Local-energy lower bounds in the Pᵉ sector of charges −3, −1, +5 with masses 2, 1, 3

Particles 1, 2 and 3 have charges −3, −1, +5 and masses 2, 1, 3, and move in continuous space. With ħ = 1,
H = p₁²/4 + p₂²/2 + p₃²/6 − 15/r₁ − 5/r₂ + 3/r₁₂,
where r₁ and r₂ are measured from particle 3 and p₃ = −p₁ − p₂.
The Pᵉ sector has L = 1 and even parity. It has no s orbitals, so its continuum starts at E∞ = −33.75, the 2p energy of the pair (1, 3), whose reduced mass is 1.2. Bound the bottom E₁ of its spectrum from below without knowing any higher level, with gaps relative to the binding energy B = E∞ − E₁.

Bounds and the final range are rounded outwards (lower ends down, upper ends up). Gaps come from the printed numbers.

Barta's inequality. Every function of the sector with L_z = 1 is A times a function of r₁, r₂, r₁₂, with wⱼ = xⱼ + iyⱼ and A = w₁z₂ − z₁w₂. Take φ = N exp(−S) with N = A, which needn't be normalizable. Writing ψ = φf gives ⟨H⟩ = ∫ |φ|² Σᵢ|∇ᵢf|²/(2mᵢ) + ⟨Hφ/φ⟩, so E₁ is at least the infimum of the local energy Hφ/φ = V + Σᵢ(ΔᵢS − |∇ᵢS|² + 2∇ᵢS·∇ᵢN/N)/(2mᵢ), as the kinetic energy annihilates N. The poles of the potential V cancel if S's slope in each distance is exactly that pair's reduced mass times its attraction, divided by 1 plus the order of N's zero where that pair meets, here 1.2 × 15/2, 0.75 × 5/2 and −(2/3) × 3/2. That gives S₀ = 9r₁ + 1.875r₂ − r₁₂ and, with θᵢ the angle at particle i,
Hφ/φ = −36.84375 + 4.5 cos θ₁ + 1.875 cos θ₂ − 5.625 cos θ₃.
This is least on a straight line, since a stationary triangle would need all three cosines' coefficients to share a strict sign. With particle 1, 2 or 3 in the middle it is −45.09375, −39.84375 or −24.84375, so E₁ ≥ −45.09375. Dropping the repulsion and p₃² gives −59.375, which is worse. From above, 111 Hylleraas terms give E₁ ≤ −34.169465, which sets the scale B ≈ 0.4195.

Cubic corrections. Take S = S₀ + P/(ℓ² + r₁² + r₂²) with ℓ = 0.3, where the cubic P leaves those slopes unchanged wherever two particles meet. Hφ/φ is concave in P, so the best P solves a convex problem. Its terms were dropped one at a time, always the one least missed on a sample of triangles. The table admits them in the reverse order, and gives the best bound so far:
term added | E₁ ≥ | gap/B
r₂(r₁² − r₁₂²) | −45.09375 | 26
r₂² | −43.9 | 23
[r₁r₂(r₁ + r₂ − r₁₂) + r₁₂(r₁² + r₂²)/2] | −42.41 | 20
r₁³ | −36.86 | 6.4
r₁(r₂² − r₁₂²) | −36.21 | 4.9
r₂³ | −36.05 | 4.5
r₁₂³ | −35.152 | 2.3
r₁² | −34.554 | 0.92
r₁₂² | −34.543 | 0.89
r₁₂(r₁² − r₂²) | −34.537 | 0.88
With all the terms, ℓ = 0.7 gives −34.822, ℓ = 2 gives −36.49 and ℓ = 6 gives −40.46.

Certificates. Clearing denominators turns Hφ/φ − E into a polynomial of degree 11, and its Bernstein coefficients are checked to be nonnegative on boxes of size and shape that cover all triangles, however large. With P's coefficients rounded, which can cost a little,
P = 0.16r₂² − 1.7r₁³ − 0.76r₂(r₁² − r₁₂²) + 0.59[r₁r₂(r₁ + r₂ − r₁₂) + r₁₂(r₁² + r₂²)/2] proves E₁ ≥ −36.91;
P = 0.887r₁² + 0.596r₂² − 1.67r₁³ − 0.846r₂³ − 0.359r₁₂³ − 0.569r₁(r₂² − r₁₂²) − 1.06r₂(r₁² − r₁₂²) + 0.819[r₁r₂(r₁ + r₂ − r₁₂) + r₁₂(r₁² + r₂²)/2] proves E₁ ≥ −34.559. On a few triangles, the local energy of S₀ compares as follows with that for the last P, whose three parts use the unrounded slopes:
r₁, r₂, r₁₂ | Hφ/φ for S₀ | S's three slopes | V | terms linear in S | quadratic term | Hφ/φ
0.1, 0.5, 0.4 | −45.09 | 9.11, 1.44, 0.0363 | −152.50 | 158.91 | −40.24 | −33.83
0.1, 0.5, 0.6 | −24.84 | 9.12, 1.62, 0.0917 | −155.000 | 159.449 | −32.085 | −27.636
0.2, 0.1, 0.1 | −39.84 | 9.56, 2.27, −0.734 | −95.00 | 116.42 | −47.29 | −25.87
0.2, 0.3, 0.4 | −30.70 | 9.09, 2.21, −0.194 | −84.167 | 90.243 | −35.065 | −28.989
0.2, 1, 1 | −35.12 | 8.92, 0.889, 0.356 | −77.00 | 77.07 | −34.49 | −34.42
0.3, 0.4, 0.5 | −32.64 | 8.52, 1.81, −0.0308 | −56.50 | 55.92 | −32.34 | −32.92
0.5, 0.2, 0.4 | −36.92 | 7.78, 2.13, −0.311 | −47.50 | 50.86 | −31.04 | −27.68
0.6, 0.8, 1 | −32.64 | 7.84, 1.47, 0.209 | −28.25 | 25.50 | −27.83 | −30.58

What holds the cubic bound down at ℓ = 0.3. The dual optimum (uncertified) is a distribution over the triangles where Hφ/φ is least. Each row merges nearby triangles and shows the heaviest:
weight | r₁, r₂, r₁₂
52% | infinitely large, as ≈ 0 : 1.00 : 1.00 (flat)
40% | 0.245, 0.851, 0.923
4% | 0.246, 0.377, 0.131 (flat)
3% | infinitely large, as 1.00 : 1.00 : ≈ 0 (flat)
1% | all others

Higher degrees. Take S = S₀ + P/(ℓ² + r₁² + r₂²)ⁿ, with P of degree 2n + 1 and ℓ from a coarse scan:
n | coefficients | ℓ | E₁ ≥ | gap/B | seconds
1 | 10 | 0.3 | −34.537 | 0.88 | 0.9
2 | 40 | 0.2 | −34.17786 | 0.020 | 10
3 | 98 | 0.3 | −34.170268 | 0.0019 | 100
So −34.170268 ≤ E₁ ≤ −34.169465. The binding energy lies between 0.419465 and 0.420268.